Which solvable potential comes closest to the Debye-screened Cornell potential for strangeonium?

In the continuum in three dimensions, H = −2∇² + V(r), in GeV and GeV⁻¹, for two quarks of mass 0.5, with V(r) = −0.5e^(−0.2r)/r + (1 − e^(−0.2r)). With n radial nodes, bound the levels (n = 0, ℓ = 0), (n = 0, ℓ = 1) and (n = 1, ℓ = 0) by pointwise comparison with solvable potentials. Errors, in brackets, are relative to the binding energy below V(∞) = 1.

Bounds are rounded outwards (lower ones down, upper ones up). Errors and the gap come from the printed numbers.

Let U be V plus the centrifugal term. If U − W ≥ c everywhere, min–max puts each level above c plus W's level, and U − W ≤ c puts it below. Each c is proved in interval arithmetic, for rounded parameters. Only some of the forms tried are listed. On each side the last is the best, leaving aside any that barely improves on a simpler one. Errors are measured from the middle of the node count's interval.

For n = 0, ℓ = 0, U = −0.5e^(−0.2r)/r + (1 − e^(−0.2r)), and a validated node count gives 0.6598 < E < 0.6599.
- The Coulomb form, W = 2[s(s − 1)/r² − b/r], has the level 2[−b²/(2n + 2s)²]. With s = 1 and b = 0.693: W = −1.386/r and U − W ≥ 0.8214, tightest at r ≈ 2.9. Adding 2[−(0.693/2)²] ≈ −0.2401 gives E ≥ 0.581 (23%).
- The Pöschl–Teller form, W = 2[α²s(s − 1)/sinh²(αr) − α²b(b + 1) sech²(αr)], has the level 2[−α²(b − s − 2n)²] if b > s + 2n. With α = 0.28, s = 0.82 and b = 1.77: W = −0.02314368/sinh²(0.28r) − 0.76877472 sech²(0.28r) and U − W ≥ 0.7677, tightest at r ≈ 1.1 and 4.9. Adding 2[−(0.28·0.95)²] ≈ −0.1415 gives E ≥ 0.626 (10%).
- From below, the search found no gain from moving s away from 1 in the Coulomb form.
- Kratzer, with s = 1.67 and b = 1.54: W = 2.2378/r² − 3.08/r and U − W ≤ 1.1476, tightest at r ≈ 2.3 and 12. Adding 2[−(1.54/3.34)²] ≈ −0.4252 gives E ≤ 0.723 (19%).
- Pöschl–Teller, with α = 0.19, s = 1 and b = 2.98: W = −0.85632088 sech²(0.19r) and U − W ≤ 1, tightest at r ≈ 3.7 and ∞. Adding 2[−(0.19·1.98)²] ≈ −0.2831 gives E ≤ 0.717 (17%).
- The trigonometric Rosen–Morse form, W = 2[s(s − 1)α²/sin²(αr) − bα cot(αr)], has the level 2[−b²/(2n + 2s)² + α²(n + s)²] inside a wall at π/α. With α = 0.22, s = 1.22 and b = 0.752: W = 0.02598112/sin²(0.22r) − 0.33088 cot(0.22r) and U − W ≤ 0.7321, tightest at r ≈ 1.4 and 5.5. Adding 2[0.2684² − (0.752/2.44)²] ≈ −0.0459 gives E ≤ 0.687 (8.0%).
The gap is 18%. This is how far the two best curves lie from U:
r | 0.92 | 2 | 3.8 | 6.2 | 9.4
probability inside r | 2% | 14% | 50% | 85% | 98%
Pöschl–Teller, below | 0.0093 | 0.0313 | 0.0097 | 0.0125 | 0.0878
trigonometric Rosen–Morse, above | 0.0467 | 0.0104 | 0.0095 | 0.0025 | 0.1060

For n = 0, ℓ = 1, U = −0.5e^(−0.2r)/r + (1 − e^(−0.2r)) + 4/r², and a validated node count gives 0.91717 < E < 0.91718.
- Pöschl–Teller, with α = 0.15, s = 1.67 and b = 2.88: W = 0.0503505/sinh²(0.15r) − 0.502848 sech²(0.15r) and U − W ≥ 0.97765, tightest at r ≈ 3.8 and 9.9. Adding 2[−(0.15·1.21)²] ≈ −0.06588 gives E ≥ 0.9117 (6.6%).
- Pöschl–Teller, with α = 0.15, s = 2 and b = 3.25: W = 0.09/sinh²(0.15r) − 0.6215625 sech²(0.15r) and U − W ≤ 1.00268, tightest at r ≈ 6.4 and 34. Adding 2[−(0.15·1.25)²] ≈ −0.07031 gives E ≤ 0.9324 (18%).
- Kratzer, with s = 2.52 and b = 1.85: W = 7.6608/r² − 3.7/r and U − W ≤ 1.19149, tightest at r ≈ 3.7 and 9.3. Adding 2[−(1.85/5.04)²] ≈ −0.26947 gives E ≤ 0.9221 (5.9%).

For n = 1, ℓ = 0, U = −0.5e^(−0.2r)/r + (1 − e^(−0.2r)), and a validated node count gives 0.96154 < E < 0.96155.
- Pöschl–Teller, with α = 0.17, s = 0.75 and b = 3.38: W = −0.0108375/sinh²(0.17r) − 0.85569432 sech²(0.17r) and U − W ≥ 0.96214, tightest at r ≈ 1.2 and 12. Adding 2[−(0.17·0.63)²] ≈ −0.022941 gives E ≥ 0.9391 (58%).
- Kratzer, with s = 1.52 and b = 1.35: W = 1.5808/r² − 2.7/r and U − W ≤ 1.12182, tightest at r ≈ 1.8 and 14. Adding 2[−(1.35/5.04)²] ≈ −0.14349 gives E ≤ 0.9784 (44%).

By these comparisons, the step from (n = 0, ℓ = 1) up to (n = 1, ℓ = 0) is between 0.017 and 0.067, which proves their order.